The order of the low levels of Be₂H⁷⁺ (line, R = 0.5 bohr)

Two electrons move in the continuum around fixed nuclei: Be(1), Be(2) and H lie on a line in that order, with spacing R, where R = 0.5. In atomic units Ĥ = h₁ + h₂ + 1/r₁₂, with h = −∇²/2 − 4/r_Be(1) − 4/r_Be(2) − 1/r_H. Energies omit the nuclear repulsion, 4/0.5 + 16/0.5 + 4/1 = 44. The point group is C∞v, of whose rotations about the z axis only multiples of 45° are used to sort the states. Levels are numbered 1¹Σ⁺, 2¹Σ⁺, … in each sector. How much of their order can be proved?

Bounds are rounded outwards (lower ones down, upper ones up). Gaps come from the printed numbers.

The states of h below −1.96 are counted by the eigenvalues above 1 of its Birman–Schwinger kernel. Expanding that in 1950 Sturmians, with a bound on the rest, shows that eigenvalue number 31 is at most 0.95, so there are only 30: 10×σ + 6×π + 3×δ + φ. Gaussian orbitals |i⟩ approximate those, and 3×σ + 2×π more allow for correlation. Bounds on their residuals prove h ≥ Σ eᵢ|i⟩⟨i| − 1.96(1 − P), where P projects on all 37. These are the main ones used below, with their radius about the centre of charge, their mean inverse distance from each kind of centre (which shows where they sit) and their e:

orbital | √⟨r²⟩ | ⟨1/r_Be(1)⟩ | ⟨1/r_Be(2)⟩ | ⟨1/r_H⟩ | e
1σ | 0.390 | 3.21 | 3.61 | 1.49 | −19.089
2σ | 0.553 | 3.07 | 2.77 | 1.71 | −12.330
1π | 0.778 | 1.53 | 1.61 | 1.15 | −7.970
3σ | 1.04 | 1.19 | 1.53 | 1.37 | −6.937
4σ | 1.2 | 1.30 | 1.15 | 1.38 | −5.273
5σ | 1.3 | 1.08 | 1.04 | 0.85 | −4.732

Without repulsion a configuration has its bare energy, the sum of its e. A state with an electron outside P is only known to lie above −19.089 − 1.96 = −21.049, a ceiling on every bound from these orbitals. Bazley's projection restores part of the repulsion: by Cauchy–Schwarz, 1/r₁₂ is at least the operator that is (Q r₁₂ Q)⁻¹ on a set Q of configurations and 0 elsewhere, so that replacement lowers every level. Here Q holds all 1369 products, and the true Ĥ in the same space gives upper bounds (35 s). Each gap is relative to the level's distance below the one-electron ion at −19.087.

level | leading configuration (uncertified) | its bare energy | lower | upper | gap
1¹Σ⁺ | (1σ)² 99% | −19.089 − 19.089 = −38.178 | −35.803 | −35.625 | 1.1%
1³Σ⁺ | 1σ 2σ over 99% | −19.089 − 12.330 = −31.419 | −29.886 | −29.850 | 0.33%
2¹Σ⁺ | 1σ 2σ 98% | −19.089 − 12.330 = −31.419 | −29.038 | −28.802 | 2.4%
1³Π | 1σ 1π 99% | −19.089 − 7.970 = −27.059 | −25.740 | −25.703 | 0.56%
1¹Π | 1σ 1π 98% | −19.089 − 7.970 = −27.059 | −25.537 | −25.434 | 1.6%
2³Σ⁺ | 1σ 3σ 99% | −19.089 − 6.937 = −26.026 | −24.960 | −24.940 | 0.34%
3¹Σ⁺ | 1σ 3σ 97% | −19.089 − 6.937 = −26.026 | −24.792 | −24.709 | 1.5%
3³Σ⁺ | 1σ 4σ 96% | −19.089 − 5.273 = −24.362 | −23.401 | −23.365 | 0.84%
4¹Σ⁺ | 1σ 4σ 88% | −19.089 − 5.273 = −24.362 | −23.366 | −23.307 | 1.4%
5¹Σ⁺ | 1σ 5σ 78% | −19.089 − 4.732 = −23.821 | −22.981 | −22.903 | 2.0%
4³Σ⁺ | 1σ 5σ 95% | −19.089 − 4.732 = −23.821 | −22.936 | −22.899 | 0.97%

The same calculation puts every other level at −22.753 or above, so exactly 5·1 + 1·2 + 4·3 + 1·6 = 25 states lie lower, counting each level's spin and spatial degeneracy. The proved order is 1¹Σ⁺ < 1³Σ⁺ < 2¹Σ⁺ < 1³Π < 1¹Π < 2³Σ⁺ < 3¹Σ⁺ < {3³Σ⁺, 4¹Σ⁺} < {5¹Σ⁺, 4³Σ⁺}, with overlapping enclosures in braces.

Separate Temple–Lehmann bounds with correlated Gaussians narrow 1¹Σ⁺ to [−35.6342072, −35.6341695], 1³Σ⁺ to [−29.853006, −29.852897], 2¹Σ⁺ to [−28.81903, −28.81845] and 1³Π to [−25.708021, −25.707311].

Where one configuration makes up at least half of both a triplet and a singlet of the same symmetry, the best of these enclosures test Hund's rule. The means are those of the pure configuration in each spin:

configuration | levels | ⟨r₁₂⟩ | ⟨1/r₁₂⟩ | singlet − triplet | lower level
1σ 2σ | 1³Σ⁺, 2¹Σ⁺ | 0.726, 0.497 | 1.59, 2.75 | [1.033867, 1.034556] | triplet
1σ 1π | 1³Π, 1¹Π | 0.846, 0.757 | 1.39, 1.72 | [0.170311, 0.274021] | triplet
1σ 3σ | 2³Σ⁺, 3¹Σ⁺ | 1.05, 1.02 | 1.11, 1.38 | [0.148, 0.251] | triplet
1σ 4σ | 3³Σ⁺, 4¹Σ⁺ | 1.16, 1.15 | 1.04, 1.16 | [−0.001, 0.094] | undecided
1σ 5σ | 4³Σ⁺, 5¹Σ⁺ | 1.29, 1.28 | 0.940, 1.03 | [−0.082, 0.033] | undecided